An infinite checkered ladder of AlP, with a cell of 8.9 bohr and model ions

The chain runs along x with period a = 8.9 bohr, and each cell holds Al at (0, 2.25, 0), (1/2, −2.25, 0) and P at (0, −2.25, 0), (1/2, 2.25, 0), given as (x/a, y, z) with y and z in bohr. The atoms are clamped model ions, with Z = 3, r_c = 1.15 for Al, and Z = 5, r_c = 0.9 for P. They repel as point charges, and attract an electron by −Z[erf(2r/r_c + 2) + erf(2r/r_c − 2)]/2r. Electrons, N = 16 per cell, move in all of three-dimensional space with kinetic energy p²/2 and repulsion 1/r (atomic units). Bound the ground-state energy per cell, e, in the limit of long periodic supercells. Then do the same for a second geometry (alternating linear chain), with N = 8. That chain runs along x with period a = 8.5 bohr, and each cell holds Al at (0, 0, 0) and P at (1/2, 0, 0), given as (x/a, y, z) with y and z in bohr.

Bounds are rounded outwards (lower ones down, upper ones up). Gaps, percentages and bounds on energy differences come from the printed numbers.

From below. Replace the repulsion by erf(r/s)/r with s = 1.7, which is smaller and has a positive Fourier transform. Its energy then lies above its tangent at any reference charge (Onsager). Neutralize each ion by Gaussian clouds ∝ exp(−r²/w²), with the charges Al 3 (w = 2.5); P 5 (w = 1.7). The electrons become independent, and a cloud of charge q adds q erf(r/√(w² + s²))/r to its ion's potential, which makes it short-ranged:

r | 0.5 | 1 | 2 | 3 | 5
Al | 0.78 | 0.012 | −0.50 | −0.16 | −0.012
P | 1.3 | −0.90 | −0.60 | −0.13 | −0.0033

The constants per cell are −N/(s√π) = −5.310 for the electrons' self-energy, −12.169 for the clouds', and 1.469 from the leftover repulsions Σqq′ erfc(d/√(w² + w′² + s²))/d between sites at distance d. They come from these pairs, at unrounded d:

pair | d | number per cell | energy
Al–P | 4.450 | 4 | 0.939
Al–P | 4.500 | 2 | 0.444
Al–Al | 6.329 | 2 | 0.064
P–P | 6.329 | 2 | 0.019
Al–Al | 8.900 | 2 | 0.003
others | – | – | 0.0004

Neumann walls can only lower the levels, so cut space at a centred tube of cross-section 17 × 12. Outside it the potential exceeds −0.0058, so nothing there lies below the Fermi level, −0.0720. Each screened ion's potential is negative from the walls on, so adding its mirror images lowers the potential inside and makes it periodic. Those bands are certified with 4608 cosine and plane waves, where a Schur complement for the others costs 0.0044, and on 16 k-points, where concavity in k costs 0.0039. With both allowances they sum to at least −3.991, and the occupied ones, with all but the farthest waves' part of that complement, are:

band | parity | near k = 0 | sampled range | electrons | energy
1 | even in z | −0.538 | −0.538 to −0.504 | 2 | −1.049
2 | even in z | −0.463 | −0.496 to −0.463 | 2 | −0.951
3 | even in z | −0.248 | −0.290 to −0.248 | 2 | −0.553
4 | even in z | −0.191 | −0.276 to −0.191 | 2 | −0.460
5 | even in z | −0.184 | −0.184 to −0.117 | 2 | −0.296
6 | even in z | −0.155 | −0.155 to −0.101 | 2 | −0.254
7 | odd in z | −0.149 | −0.149 to −0.107 | 2 | −0.266
8 | odd in z | −0.073 | −0.096 to −0.072 | 2 | −0.157
The energies total −3.986. Concavity, the farthest waves and rounding take off another 0.005.

From above. Take Bloch orbitals that vanish on the walls (4048 waves, periodic parts frozen around each of 6 k-points). Confining the electric field to the tube can only raise its energy (Thomson), which bounds the electrostatics by an Ewald sum over mirror images, whose cores only repel. The freezing damps exchange at separation r by no more than a factor 1 − (r/29)², and what lies beyond is negative and dropped.

trial state | kinetic | ions and Hartree ≤ | exchange ≤ | e ≤ | time
unpolarized | 5.820 | −17.698 | −4.063 | −15.94 | 10 s

The lower bound depends on the clouds as follows, each with its own s. The sums list the three constants in the order above, and gaps are relative to the trial state's exchange energy.

clouds | s | constants + bands | e ≥ | gap to −15.94, over 4.063 | time
points (w = 0) | 2.5 | −3.611 − 15.346 + 0.236 − 3.397 | −22.12 | 152% | 17 s
Al 3 (w = 2.5); P 5 (w = 1.7) | 1.7 | −5.310 − 12.169 + 1.469 − 3.991 | −20.01 | 100% | 12 s

At fixed clouds, s trades two losses, measured here in the best trial state: the dropped repulsion erfc(r/s)/r, mirror images included, and the energy of the density's fluctuations about its mean.

s | dropped repulsion | fluctuations | constants + bands | e ≥
0.77 | 0.332 | 7.95 | −11.723 − 13.981 + 0.907 − 0.814 | −25.62
1.2 | 0.821 | 4.06 | −7.523 − 13.218 + 1.106 − 1.688 | −21.33
1.7 | 1.67 | 2.24 | −5.310 − 12.169 + 1.469 − 3.991 | −20.01
2.1 | 2.52 | 1.51 | −4.299 − 11.307 + 1.866 − 6.585 | −20.33
2.5 | 3.51 | 1.08 | −3.611 − 10.479 + 2.363 − 9.476 | −21.21

The walls can also be moved in. The spreads are the electrons' uncertified rms y and z.

tube | potential outside ≥ | e ≥ (Neumann) | spread | e ≤ (Dirichlet) | spread
12 × 7 | −0.29 | −21.54 | some at the floor | −15.26 | 2.58, 1.25
15 × 10 | −0.030 | −20.04 | 2.61, 1.54 | −15.88 | 2.65, 1.45
17 × 12 | −0.0058 | −20.01 | 2.58, 1.53 | −15.94 | 2.67, 1.50

So −20.01 ≤ e ≤ −15.94, a gap of 0.254 per electron. Per cell it is 100% of the trial exchange energy and 26% of the upper bound's size. Narrowing the tube to 12 × 7 costs 1.53 below and 0.68 above, and there the proved floor outside, which is not sharp, limits the Fermi level. At s = 1.7 the two losses make up 41.0% and 55.0% of the gap, and the band sum's allowances 0.2%, which leaves 3.8% for the rest.

The second chain. With s = 1.8 and the clouds Al 3 (w = 2.7); P 5 (w = 1.7), the pair terms include 0.712 from 2 Al–P at 4.250 and 0.005 from 1 Al–Al at 8.500. In a tube of 12 × 12, the floor outside is −0.0050 and the bands fill to −0.120:

band | parity | near k = 0 | sampled range | electrons | energy
1 | even in y, even in z | −0.540 | −0.540 to −0.528 | 2 | −1.068
2 | even in y, even in z | −0.253 | −0.333 to −0.253 | 2 | −0.594
3 | odd in y, even in z | −0.147 | −0.147 to −0.119 | 1.88 | −0.255
4 | even in y, odd in z | −0.147 | −0.147 to −0.119 | 1.88 | −0.255
5 | even in y, even in z | −0.122 | −0.122 to 0.047 | 0.24 | −0.029
The energies total −2.201. Concavity, the farthest waves and rounding take off another 0.002.

trial state | kinetic | ions and Hartree ≤ | exchange ≤ | e ≤ | time
unpolarized | 2.823 | −8.777 | −1.930 | −7.88 | 3 s

clouds | s | constants + bands | e ≥ | gap to −7.88, over 1.930 | time
points (w = 0) | 2.6 | −1.736 − 7.378 + 0.147 − 1.980 | −10.95 | 159% | 4 s
Al 3 (w = 2.7); P 5 (w = 1.7) | 1.8 | −2.508 − 5.899 + 0.717 − 2.203 | −9.90 | 105% | 4 s
Al 1.6 (w = 2.6) + 1.4 (w = 2.8); P 5 (w = 1.7) | 1.8 | −2.508 − 5.902 + 0.714 − 2.198 | −9.90 | 105% | 4 s

s | dropped repulsion | fluctuations | constants + bands | e ≥
0.81 | 0.168 | 3.79 | −5.572 − 6.861 + 0.481 − 0.498 | −12.45
1.3 | 0.435 | 1.86 | −3.472 − 6.420 + 0.575 − 1.060 | −10.38
1.8 | 0.823 | 1.07 | −2.508 − 5.899 + 0.717 − 2.203 | −9.90
2.2 | 1.20 | 0.745 | −2.052 − 5.480 + 0.861 − 3.391 | −10.07
2.7 | 1.71 | 0.506 | −1.672 − 4.987 + 1.075 − 4.980 | −10.57

tube | potential outside ≥ | e ≥ (Neumann) | spread | e ≤ (Dirichlet) | spread
7 × 7 | −0.18 | −10.27 | 1.52, 1.52 | −7.40 | 1.23, 1.28
10 × 10 | −0.022 | −9.93 | 1.53, 1.53 | −7.84 | 1.47, 1.40
12 × 12 | −0.0050 | −9.90 | 1.50, 1.50 | −7.88 | 1.53, 1.45

So −9.90 ≤ e ≤ −7.88, a gap of 0.253 per electron. Per formula unit (2 in the first cell and 1 in the second), the second energy minus the first lies between −1.93 and 2.13, though the upper bounds alone differ by 0.09.